Certified bond orders and spin densities of a C₁₂H₁₂ non-Kekulé diradical with one octagon in the Hubbard model

The molecule is C₁₂H₁₂, with the SMILES [CH2]C([CH2])=CC1=CC=CC=CC=C1. Its 12 carbons, numbered in that order, have one π orbital each, and the 12 bonds are 1–2–3, 4–5–…–12, 2–4 and 5–12. The Hamiltonian is H = −t Σ hᵢⱼ + U Σ nᵢ↑nᵢ↓, where hᵢⱼ = Σσ (c†ᵢσ cⱼσ + h.c.) hops along a bond. Here t = 1 and U = 1.5, so energies are in units of t.

Consider the lowest state of this finite lattice model with 12 π electrons and total spin S = Sᶻ = 1, or the equal mixture if there are several. We bound its expectation values of 12 local operators X, such as h₆₇, Sᶻ₁, n₁↑n₁↓ and S₆·S₇. A bond's order is ⟨hᵢⱼ⟩/2.

Bounds are rounded outwards (lower ones down, upper ones up, after a tiny safety margin that can shift even round values). Ratios and percentages come from the printed numbers.

The Hückel levels are ±2.158, ±1.792, ±1.414 (twice), ±0.366 and 0 (twice), so 12 free electrons leave an open shell, with two in the two orbitals at 0. A Lanczos vector of spin 1 over 627,264 determinants shows that the lowest triplet has ⟨H⟩ ≤ −10.5827, against −10.1948 for the best determinant found, a correlation energy of 0.3879. So that triplet's ⟨X⟩ lies between the least and greatest values over all moments that obey its ceiling on ⟨H⟩, make ⟨A†B⟩ a positive semidefinite matrix, and have ⟨A†Z⟩ = 0 for Z = Σnᵢ − 12 and the total Sᶻ − 1 and S⁺. They are also invariant under particle–hole conjugation and the four permutations of the atoms that preserve H. A and B run over 1, cᵢσ, nᵢ, nᵢ↑nᵢ↓, cᵢ↑cᵢ↓ and the spins Sᵢ and the families below, together with adjoints, spin-rotated images and i ↔ j.

level | added | moments | ⟨H⟩ ≥ | room under the ceiling | room/correlation energy | seconds for all X
1 | nᵢ↓cᵢ↑ on the 12 atoms | 393 | −11.0182 | 0.4355 | 112% | 3.5
2 | Sᶻᵢcⱼ↑ + S⁻ᵢcⱼ↓ on the 12 bonds | 745 | −10.7727 | 0.1900 | 49% | 12
3 | Sᶻᵢcₖ↑ + S⁻ᵢcₖ↓ on the 14 pairs i, k two bonds apart; c†ᵢσ cⱼσ′ and cᵢσ cⱼσ′ on the 12 bonds | 1841 | −10.7020 | 0.1193 | 31% | 97
4 | stationarity conditions, ⟨[H, A†B]⟩ = 0, true of any eigenstate, for A and B of the form cᵢ↑ or nᵢ↓cᵢ↑ | 1922 | −10.7002 | 0.1175 | 30% | 130

Each end of each interval on ⟨X⟩ has its own verified certificate.

X | free electrons | level 1 | level 2 | level 3 | level 4 | symmetry-averaged trial state
h₁₂ | 1.269 | [0.63, 1.42] | [0.86, 1.37] | [0.938, 1.346] | [1.050, 1.274] | 1.208
h₂₄ | 0.866 | [0.07, 1.64] | [0.35, 1.42] | [0.456, 1.314] | [0.676, 1.109] | 0.862
h₄₅ | 1.434 | [0.22, 1.79] | [0.72, 1.69] | [0.852, 1.633] | [0.976, 1.490] | 1.361
h₅₆ | 0.892 | [0.40, 1.34] | [0.55, 1.21] | [0.626, 1.146] | [0.757, 1.048] | 0.877
h₆₇ | 1.424 | [0.60, 1.74] | [0.90, 1.65] | [1.014, 1.595] | [1.135, 1.479] | 1.363
h₆₇ − h₂₄ | 0.558 | [−0.68, 1.35] | [−0.29, 1.08] | [−0.121, 0.969] | [0.123, 0.708] | 0.501
Sᶻ₁ | 0.250 | [−0.14, 0.46] | [0.02, 0.41] | [0.106, 0.386] | [0.120, 0.343] | 0.290
Sᶻ₉ | 0.000 | [−0.29, 0.39] | [−0.26, 0.26] | [−0.203, 0.189] | [−0.154, 0.121] | −0.060
n₁↑n₁↓ | 0.187 | [0.01, 0.26] | [0.050, 0.199] | [0.064, 0.182] | [0.092, 0.156] | 0.120
n₂↑n₂↓ | 0.250 | [0.07, 0.36] | [0.121, 0.293] | [0.138, 0.274] | [0.182, 0.232] | 0.205
S₂·S₄ | −0.070 | [−0.64, 0.64] | [−0.35, 0.07] | [−0.280, 0.027] | [−0.236, 0.008] | −0.100
S₆·S₇ | −0.190 | [−0.63, 0.63] | [−0.44, −0.08] | [−0.395, −0.134] | [−0.351, −0.168] | −0.268

Level 3 proves that the interaction lowers ⟨n₁↑n₁↓⟩. Level 4 proves that bond 6–7 has a higher order than 2–4. No level proves that the interaction lowers ⟨S₆·S₇⟩ or that the spin density on atom 9 is negative, as in the trial state. Subtracting level 4's intervals of h₆₇ and h₂₄ would give [0.026, 0.803], 1.33 times as wide as bounding the difference itself. Stationarity narrows the intervals by 20% for Sᶻ₁ up to 63% for n₂↑n₂↓.

A worse trial state raises the ceiling. At level 3 the interval for h₂₄ then grows like this:

ceiling raised by | room | interval | width/√room
0 | 0.1193 | [0.456, 1.314] | 2.5
0.1 | 0.2193 | [0.291, 1.444] | 2.5
0.4 | 0.5193 | [−0.051, 1.678] | 2.4
2 | 2.1193 | [−1.053, 2.001] | 2.1

From the first row to the third, the width goes as the room to the power 0.48, near the ½ expected if the least energy at fixed ⟨X⟩ is quadratic in ⟨X⟩.